Two atoms in a one-dimensional trap with a point barrier

Atoms A and B of masses 1 and 6 move on a continuous line, each in a harmonic trap with ħ = ω = 1, at whose centre sits a fixed point barrier C. Pairs repel by gδ(x − x′), with g(AB) = 5, g(AC) = 2 and g(BC) = 10. E is the lowest level of odd parity.

Bounds are rounded outwards (lower ones down, upper ones up). Gaps come from the printed numbers.

In mass-scaled coordinates this is a plane oscillator, where a pair of reduced mass μ makes a δ line of strength γ = g√μ: 5√(6/7) = 4.6291 for AB, 2√1 = 2.0000 for AC and 10√6 = 24.495 for BC. Each ordering fills a wedge of angle φ, with cos²φ = (6/7) × 1/1² = 6/7 (22.208°) for BAC, cos²φ = (6/7) × 6/6² = 1/7 (67.792°) for ABC and φ = 90° for ACB. Free levels are 2, 2, 4, 4, 4, 4, 6, 6, …, and hard cores on all three pairs give 1 + 180°/90.000° in ACB, so 2 ≤ E ≤ 3.

In the free states with (1, 0) and (0, 1) quanta along and across AB, √π V = 4.6291 × [[1, 0], [0, 0]] + 2.0000 × [[6/7, 0.3499], [0.3499, 1/7]] + 24.495 × [[1/7, −0.3499], [−0.3499, 6/7]] ≈ [[9.843, −7.871], [−7.871, 21.281]], with eigenvalues 5.833 and 25.291, so first order estimates 2 + 5.833/√π = 5.291, beyond even the hard-core value.

Weinstein weakens each line by letting it act on only n Hermite modes. With G their free resolvent, each negative eigenvalue of 1/γ + G(ε) is a level lifted above ε. Take ε = 2.78 and the mode x exp(−x²/2), which leaves 1.28 for the motion across. On one line G = Γ(−0.39)/2Γ(0.11) = −0.2183. Between lines whose directions differ by θ, √π G = Σⱼ C(2j, j) 4⁻ʲ cos²ʲ⁻¹θ (cos²θ − 2j sin²θ)/(2j + 2 − ε):
AB and AC, θ = 22.208°: √(6/7) × [−1/0.78 + (2/7)/1.22 + (9/98)/3.22 − (135/2744)/7.22 + …], so the whole series gives G = −0.5696
AB and BC, θ = 67.792°: √(1/7) × [−1/0.78 − (11/14)/1.22 − (69/392)/3.22 − (25/784)/5.22 − 0.00535/7.22 + …], so G = −0.4239
AC and BC, θ = 180° − 90.000°: G = 0 at a right angle.
On AB, AC and BC, 1/γ + G = [[0.2160 − 0.2183, −0.5696, −0.4239], [−0.5696, 0.5000 − 0.2183, 0], [−0.4239, 0, 0.0408 − 0.2183]], with eigenvalues −0.688, −0.013 and 0.803. Of two free levels under 2.78, none can stay, so E ≥ 2.78. At 2.83, [[0.053, −0.524, −0.413], [−0.524, 0.337, 0], [−0.413, 0, −0.122]] lifts one of two, too few.

Rayleigh–Ritz with polynomials in each wedge's polar coordinates gives upper bounds. Gaps are relative to the shift from 2, about 0.793.
n | trial functions | lower | upper | gap | time
1 | hard cores | 2.78 | 3.00 | 28% | 90 ms
2 | 18 | 2.7925 | 2.8005 | 1.0% | 0.11 s
4 | 60 | 2.79316 | 2.79340 | 0.030% | 0.18 s
8 | 126 | 2.793316 | 2.793366 | 0.0063% | 0.28 s
16 | 270 | 2.793352 | 2.793364 | 0.0015% | 0.80 s
32 | 432 | 2.7933604 | 2.7933630 | 0.00033% | 2.6 s
So 2.7933604 ≤ E ≤ 2.7933630. Eight modes give 2.583 without AB (whose trial ⟨V⟩ is 0.016), 2.503 without AC (whose trial ⟨V⟩ is 0.118) and 2.061 without BC (whose trial ⟨V⟩ is 0.018).

The same methods enclose the other low levels of this symmetry.
level | free | bounds (lower at n = 8) | all cores hard
second | 2 | [3.462415, 3.462485] | 1 + 180°/67.792° ≈ 3.655 in ABC
third | 4 | [4.645537, 4.645566] | 3 + 180°/90.000° ≈ 5.000 in ACB
fourth | 4 | [4.77375, 4.77389] | 1 + 360°/90.000° ≈ 5.000 in ACB
fifth | 4 | [5.42199, 5.42231] | 3 + 180°/67.792° ≈ 5.655 in ABC
sixth | 4 | [5.940814, 5.940817] | 1 + 360°/67.792° ≈ 6.310 in ABC

Scaling all couplings:
g(AB), g(AC), g(BC) | lower at n = 16 | upper
0.5, 0.2, 1 | 2.2662843 | 2.2662849
2.5, 1, 5 | 2.6648919 | 2.6648991
10, 4, 20 | 2.879488 | 2.879502
50, 20, 100 | 2.9712321 | 2.9712377